Lattice gas on the half-garnet lattice, with V₁, V₂, V₃ and V₄

The infinite half-garnet lattice has sites (3,0,−2), (2,1,0), (−2,3,0), (0,2,1), (1,0,2), (0,−2,3), repeated with periods (4,4,4), (4,−4,4) and (−4,4,4), with metric R² = x² + y² + z². Each site has an occupation n = 0 or 1, and H = Σ V nᵢnⱼ, counting each pair once, with couplings labelled by symmetry class.

class | R² | example | pairs per site
1 | 6 | (2,1,0) to (0,2,1) | 2
2 | 20 | (2,1,0) to (−2,3,0) | 2
3 | 22 | (−2,3,0) to (1,0,2) | 2
4 | 38 | (6,3,0) to (1,0,2) | 4

Bound the least energy per site E₀ at each density θ from 0 to 1/2, for (V₁, V₂, V₃, V₄) = (20, −3, 1, 1), (4, 2, 4, 3) and (3, 1, 1, 1).

With spatial averages θ = ⟨n⟩ and P = ⟨nᵢnⱼ⟩, the energy per site is E = 2V₁P₁ + 2V₂P₂ + 2V₃P₃ + 4V₄P₄. An inequality that holds in every state of a small cluster can be averaged over all the cluster's symmetry images. That makes it a linear constraint on these moments in any configuration, periodic or not. Below, a, b, c, … are the values on a cluster's sites, in order, and brackets give the classes of their pairs. Coexisting domains of two structures attain the chord between their points (θ, E). Kanamori's method proves a chord to be E₀ by writing E minus the chord as a sum of nonnegative terms.

For (20, −3, 1, 1), E = 40P₁ − 6P₂ + 2P₃ + 4P₄. A search of periodic cells suggests these structures, with moments (θ, P₁, P₂, P₃, P₄):
I: the empty lattice; (0, 0, 0, 0, 0); E = 0
II: particles only where y ≡ 1 mod 2 (6-site cell, space group I4₁22); (1/3, 0, 1/3, 0, 0); E = −2
III: vacancies only where x ≡ 1 mod 2 (6-site cell, space group I4₁22); (2/3, 1/3, 2/3, 1/3, 1/3); E = 34/3

On the triangle a (2,1,0), b (−2,3,0), c (1,0,2) [ac in class 1; ab in 2; bc in 3], the integer N = a−b+c has ⟨N⟩ = θ and ⟨N²⟩ = 3θ + 2P₁ − 2P₂ − 2P₃, so N(N−1) ≥ 0 gives L₁ = θ + P₁ − P₂ − P₃ ≥ 0.
Chord I–II is exact, as E + 6θ = 6L₁ + 34P₁ + 8P₃ + 4P₄ ≥ 0.
On the triangle a (2,1,0), b (6,3,0), c (1,0,2) [ac in 1; ab in 2; bc in 4], (a−b+c)(a−b+c−1) ≥ 0 gives L₂ = θ + P₁ − P₂ − P₄ ≥ 0.
On (3,0,−2), (−2,3,0), (0,2,1) [bc in 1; ac in 3; ab in 4], (a+b+c−1)(a+b+c−2) ≥ 0 gives L₃ = 1 − 3θ + P₁ + P₃ + P₄ ≥ 0.
On (2,1,0), (0,2,1), (1,0,2) [all pairs in class 1], (a+b+c−1)(a+b+c−2) ≥ 0 gives L₄ = 1 − 3θ + 3P₁ ≥ 0.
Chord II–III is exact, as E − (40θ − 46/3) = 4L₁ + 2L₂ + 6L₃ + (28/3)L₄ ≥ 0.

So at chemical potential μ the ground state has θ = 1/3 for −6 < μ < 40. A linear program at fixed θ also bounds E₀, starting from the range that the one-site moment leaves each term alone (Fréchet's inequalities). At the θ of II these already give E₀ ≥ −2, which it attains. The L add nothing there.

For (4, 2, 4, 3), E = 8P₁ + 4P₂ + 8P₃ + 12P₄. The candidates are:
I: θ = 0, E = 0
IV: particles only where y ≡ 1 mod 4 (6-site cell, space group F222); (1/6, 0, 0, 0, 0); E = 0
II: θ = 1/3, E = 4/3
V: particles only where z ≡ 0, 1, 5 mod 6 (18-site cell, space group I4₁22); (4/9, 2/9, 2/9, 0, 1/9); E = 4
VI: vacancies only where z ≡ 0, 1, 5 mod 6 (18-site cell, space group I4₁22); (5/9, 1/3, 1/3, 1/9, 2/9); E = 68/9

Chord I–IV is exact, as E = 8P₁ + 4P₂ + 8P₃ + 12P₄ ≥ 0.
On a (3,0,−2), b (2,1,0), c (−2,3,0), d (0,2,1), e (1,0,2), f (0,−2,3) [ab, bd, be, cd, de, ef in 1; ae, bc, df in 2; ad, bf, ce in 3; ac, af, cf in 4], N = a+b+c+d+e+f has ⟨N⟩ = 6θ and ⟨N²⟩ = 6θ + 12P₁ + 6P₂ + 6P₃ + 6P₄, so (N−1)(N−2) ≥ 0 gives L₅ = 1 − 6θ + 6P₁ + 3P₂ + 3P₃ + 3P₄ ≥ 0.
Chord IV–II is exact, as E − (8θ − 4/3) = (4/3)L₅ + 4P₃ + 8P₄ ≥ 0.
On (3,0,−2), (−2,3,0), (0,−2,3) [all pairs in class 4], (a+b+c−1)(a+b+c−2) ≥ 0 gives L₆ = 1 − 3θ + 3P₄ ≥ 0.
On the tetrahedron a (3,0,−2), b (−2,3,0), c (0,2,1), d (1,0,2) [bc, cd in 1; ad in 2; ac, bd in 3; ab in 4], N = a+b+c+d has ⟨N⟩ = 4θ and ⟨N²⟩ = 4θ + 4P₁ + 2P₂ + 4P₃ + 2P₄, so (N−1)(N−2) ≥ 0 gives L₇ = 1 − 4θ + 2P₁ + P₂ + 2P₃ + P₄ ≥ 0.
Chord II–V is exact, as E − (24θ − 20/3) = (8/3)L₆ + 4L₇ ≥ 0.
On (3,0,−2), (2,1,0), (0,2,1) [ab, bc in 1; ac in 3], (a−b+c)(a−b+c−1) ≥ 0 gives L₈ = θ − 2P₁ + P₃ ≥ 0.
On a (3,0,−2), b (2,1,0), c (−2,3,0), d (0,2,1), e (0,−2,3) [ab, bd, cd in 1; bc, de in 2; ad, be in 3; ac, ae, ce in 4], N = a+b+c+d+e has ⟨N⟩ = 5θ and ⟨N²⟩ = 5θ + 6P₁ + 4P₂ + 4P₃ + 6P₄, so (N−2)(N−3) ≥ 0 gives L₉ = 3 − 10θ + 3P₁ + 2P₂ + 2P₃ + 3P₄ ≥ 0.
Chord V–VI is exact, as E − (32θ − 92/9) = (10/3)L₃ + (8/9)L₆ + (2/3)L₈ + 2L₉ ≥ 0.
So θ = 1/6 for 0 < μ < 8, θ = 1/3 for 8 < μ < 24 and θ = 4/9 for 24 < μ < 32. At θ = 4/9 the linear program's bound, with Fréchet's inequalities always kept, drops from 4 to 100/27 without L₆. No other single L matters there.

For (3, 1, 1, 1), E = 6P₁ + 2P₂ + 2P₃ + 4P₄. The candidates are:
I: θ = 0, E = 0
IV: θ = 1/6, E = 0
II: θ = 1/3, E = 2/3
VII: particles only where x ≡ 2, 3 mod 4 (6-site cell, space group C2); (1/2, 1/6, 1/3, 1/6, 1/6); E = 8/3

Chord I–IV is exact, as E = 6P₁ + 2P₂ + 2P₃ + 4P₄ ≥ 0.
Chord IV–II is exact, as E − (4θ − 2/3) = (2/3)L₅ + 2P₁ + 2P₄ ≥ 0.
On the sites of L₅, N = a+b+c+d+e+f has ⟨N⟩ = 6θ and ⟨N²⟩ = 6θ + 12P₁ + 6P₂ + 6P₃ + 6P₄, so (N−2)(N−3) ≥ 0 gives L₁₀ = 1 − 4θ + 2P₁ + P₂ + P₃ + P₄ ≥ 0.
Chord II–VII is exact, as E − (12θ − 10/3) = (2/3)L₄ + (2/3)L₆ + 2L₁₀ ≥ 0.
So θ = 1/6 for 0 < μ < 4 and θ = 1/3 for 4 < μ < 12.

The searches whose results were kept took 0.03 s, with candidate clusters and inequalities already listed.